Anticommuting sets for seven Pauli strings on three qubits

Each site has a spin ½ with Pauli matrices X, Y, Z, and a string is a product of these. Enclose the lowest eigenvalue E₀ of
  (a) H = 4X₁X₂ + 3Y₁X₂ − Z₂Y₃ + Z₁X₂X₃ − 3X₁Z₂X₃ − 3X₁X₂Z₃ + 4Z₁Y₂Y₃
  (b) H = −X₁X₂ − Y₁X₂ + Z₂Y₃ − Z₁X₂X₃ − X₁Z₂X₃ + X₁X₂Z₃ + Z₁Y₂Y₃
  (c) H = −4X₁X₂ + 3Y₁X₂ − 2Z₂Y₃ − 2Z₁X₂X₃ + 2X₁Z₂X₃ − X₁X₂Z₃ + 4Z₁Y₂Y₃

Bounds are rounded outwards (lower ones down, upper ones up). Percentages come from the rounded numbers as printed.

(a) Giving each term its own lowest eigenvalue, E₀ ≥ −19. These terms anticommute:
  X₁X₂ with Y₁X₂, Z₂Y₃, Z₁X₂X₃, X₁Z₂X₃
  Y₁X₂ with Z₂Y₃, Z₁X₂X₃, X₁X₂Z₃
  Z₂Y₃ with X₁Z₂X₃, Z₁Y₂Y₃
  X₁Z₂X₃ with Z₁Y₂Y₃
  X₁X₂Z₃ with Z₁Y₂Y₃
A sum Σ aP of mutually anticommuting strings squares to Σ a², so it is at least −√(Σ a²). Splitting the terms into such groups,
  4X₁X₂ + 3Y₁X₂ + Z₁X₂X₃ ≥ −√(16 + 9 + 1) = −√26
  −3X₁Z₂X₃ − Z₂Y₃ + 4Z₁Y₂Y₃ ≥ −√(9 + 1 + 16) = −√26
  −3X₁X₂Z₃ ≥ −3
and E₀ ≥ −3 − 2√26 ≥ −13.1981.

Putting a = ⟨P⟩ gives Σ⟨P⟩² ≤ 1 on any such set. These inequalities can be added with weights, even where the sets overlap. The weighted sets
  2 × {X₁X₂, Y₁X₂, Z₁X₂X₃}
  1 × {X₁X₂, Z₂Y₃, X₁Z₂X₃}
  2 × {X₁X₂Z₃, Z₁Y₂Y₃}
  1 × {Z₂Y₃, X₁Z₂X₃, Z₁Y₂Y₃}
add up to 3⟨X₁X₂⟩² + 2⟨Y₁X₂⟩² + 2⟨Z₂Y₃⟩² + 2⟨Z₁X₂X₃⟩² + 2⟨X₁Z₂X₃⟩² + 2⟨X₁X₂Z₃⟩² + 3⟨Z₁Y₂Y₃⟩² ≤ 6. By Cauchy–Schwarz, with each squared coupling divided by its coefficient in that sum,
  ⟨H⟩² ≤ 6·(16/3 + 9/2 + 1/2 + 1/2 + 9/2 + 9/2 + 16/3) = 151,
so E₀ ≥ −√151 ≥ −12.2883.

For an upper bound, take the state (unnormalized, with Z = 1 on ↑):
  2i|↑↑↑⟩ + (−1 + i)|↑↑↓⟩ − i|↑↓↑⟩ + (−6 + 3i)|↑↓↓⟩ − |↓↑↑⟩ + 7|↓↑↓⟩ + (5 − i)|↓↓↑⟩ + (1 − i)|↓↓↓⟩ on sites 1, 2 and 3, with ⟨X₁X₂⟩ = −46/65, ⟨Y₁X₂⟩ = −32/65, ⟨Z₂Y₃⟩ = 12/65, ⟨X₁X₂Z₃⟩ = 42/65, ⟨X₁Z₂X₃⟩ = 33/65, ⟨Z₁X₂X₃⟩ = −29/65, ⟨Z₁Y₂Y₃⟩ = −43/65
This gives ⟨H⟩ = 4·(−46/65) + 3·(−32/65) − 12/65 − 29/65 − 3·(33/65) − 3·(42/65) + 4·(−43/65) = −718/65 ≤ −11.0461.

Hence −12.2883 ≤ E₀ ≤ −11.0461, a gap of 11% of the trial energy's depth below the spectrum's mean (at 0). Numerically (uncertified) E₀ ≈ −11.1064, so the lower bound has 95% of the slack. In the numerical ground state the sets have Σ⟨P⟩² ≈ 0.95, 0.76, 0.87, 0.79. Equality in the bound would need, among other things, ⟨Y₁X₂⟩ ≈ −0.73, ⟨X₁Z₂X₃⟩ ≈ 0.73 and ⟨X₁X₂Z₃⟩ ≈ 0.73, where that state has −0.51, 0.54 and 0.63.

(b) Term by term, E₀ ≥ −7. Grouping the terms,
  −X₁X₂ − Y₁X₂ − Z₁X₂X₃ ≥ −√(1 + 1 + 1) = −√3
  −X₁Z₂X₃ + Z₂Y₃ + Z₁Y₂Y₃ ≥ −√(1 + 1 + 1) = −√3
  X₁X₂Z₃ ≥ −1
and E₀ ≥ −1 − 2√3 ≥ −4.4642.

The weighted sets
  4 × {X₁X₂, Y₁X₂, Z₁X₂X₃}
  1 × {Y₁X₂, X₁X₂Z₃}
  1 × {X₁X₂, Z₂Y₃, X₁Z₂X₃}
  2 × {X₁X₂Z₃, Z₁Y₂Y₃}
  3 × {Z₂Y₃, X₁Z₂X₃, Z₁Y₂Y₃}
add up to 5⟨X₁X₂⟩² + 5⟨Y₁X₂⟩² + 4⟨Z₂Y₃⟩² + 4⟨Z₁X₂X₃⟩² + 4⟨X₁Z₂X₃⟩² + 3⟨X₁X₂Z₃⟩² + 5⟨Z₁Y₂Y₃⟩² ≤ 11. By Cauchy–Schwarz,
  ⟨H⟩² ≤ 11·(1/5 + 1/5 + 1/4 + 1/4 + 1/4 + 1/3 + 1/5) = 1111/60,
so E₀ ≥ −4.3031.

For an upper bound, take the state:
  (5 + i)|↑↑↑⟩ − 2i|↑↑↓⟩ + (1 − i)|↑↓↑⟩ + 6|↑↓↓⟩ + 2i|↓↑↑⟩ + (5 + 2i)|↓↑↓⟩ + (−2 + i)|↓↓↑⟩ − 2i|↓↓↓⟩ on sites 1, 2 and 3, with ⟨X₁X₂⟩ = 23/55, ⟨Y₁X₂⟩ = 21/55, ⟨Z₂Y₃⟩ = −6/11, ⟨X₁X₂Z₃⟩ = −9/11, ⟨X₁Z₂X₃⟩ = 3/5, ⟨Z₁X₂X₃⟩ = 4/5, ⟨Z₁Y₂Y₃⟩ = −24/55
This gives ⟨H⟩ = −23/55 − 21/55 − 6/11 − 4/5 − 3/5 − 9/11 − 24/55 = −4.

Hence −4.3031 ≤ E₀ ≤ −4, a gap of 7.6% of the trial energy's depth below the spectrum's mean (at 0). Numerically E₀ ≈ −4.0315, so the lower bound has 90% of the slack. In the ground state the sets have Σ⟨P⟩² ≈ 0.97, 0.84, 0.82, 0.90, 0.88. Equality in the bound would need, among other things, ⟨X₁X₂⟩ ≈ 0.51, ⟨Y₁X₂⟩ ≈ 0.51 and ⟨Z₂Y₃⟩ ≈ −0.64, where that state has 0.38, 0.38 and −0.55.

(c) Term by term, E₀ ≥ −18. Grouping the terms,
  −4X₁X₂ + 3Y₁X₂ − 2Z₁X₂X₃ ≥ −√(16 + 9 + 4) = −√29
  2X₁Z₂X₃ − 2Z₂Y₃ + 4Z₁Y₂Y₃ ≥ −√(4 + 4 + 16) = −2√6
  −X₁X₂Z₃ ≥ −1
and E₀ ≥ −1 − 2√6 − √29 ≥ −11.2842.

The weighted sets
  6 × {X₁X₂, Y₁X₂, Z₁X₂X₃}
  1 × {X₁X₂, Y₁X₂, Z₂Y₃}
  2 × {X₁X₂Z₃, Z₁Y₂Y₃}
  5 × {Z₂Y₃, X₁Z₂X₃, Z₁Y₂Y₃}
add up to 7⟨X₁X₂⟩² + 7⟨Y₁X₂⟩² + 6⟨Z₂Y₃⟩² + 6⟨Z₁X₂X₃⟩² + 5⟨X₁Z₂X₃⟩² + 2⟨X₁X₂Z₃⟩² + 7⟨Z₁Y₂Y₃⟩² ≤ 14. By Cauchy–Schwarz,
  ⟨H⟩² ≤ 14·(16/7 + 9/7 + 4/6 + 4/6 + 4/5 + 1/2 + 16/7) = 1783/15,
so E₀ ≥ −10.9026.

For an upper bound, take the state:
  7|↑↑↑⟩ + (1 − i)|↑↑↓⟩ + (−1 + 2i)|↑↓↑⟩ + (7 − i)|↑↓↓⟩ + (−1 + 3i)|↓↑↑⟩ + (1 − 3i)|↓↑↓⟩ + (5 − 3i)|↓↓↑⟩ − 3i|↓↓↓⟩ on sites 1, 2 and 3, with ⟨X₁X₂⟩ = 110/169, ⟨Y₁X₂⟩ = −90/169, ⟨Z₂Y₃⟩ = 42/169, ⟨X₁X₂Z₃⟩ = 58/169, ⟨X₁Z₂X₃⟩ = −58/169, ⟨Z₁X₂X₃⟩ = 82/169, ⟨Z₁Y₂Y₃⟩ = −150/169
This gives ⟨H⟩ = −4·(110/169) + 3·(−90/169) − 2·(42/169) − 2·(82/169) + 2·(−58/169) − 58/169 + 4·(−150/169) = −1732/169 ≤ −10.2485.

Hence −10.9026 ≤ E₀ ≤ −10.2485, a gap of 6.4% of the trial energy's depth below the spectrum's mean (at 0). Numerically E₀ ≈ −10.3102, so the lower bound has 91% of the slack. In the ground state the sets have Σ⟨P⟩² ≈ 0.95, 0.80, 0.90, 0.93. Equality in the bound would need, among other things, ⟨X₁X₂⟩ ≈ 0.73, ⟨X₁Z₂X₃⟩ ≈ −0.51 and ⟨Z₂Y₃⟩ ≈ 0.43, where that state has 0.65, −0.36 and 0.30.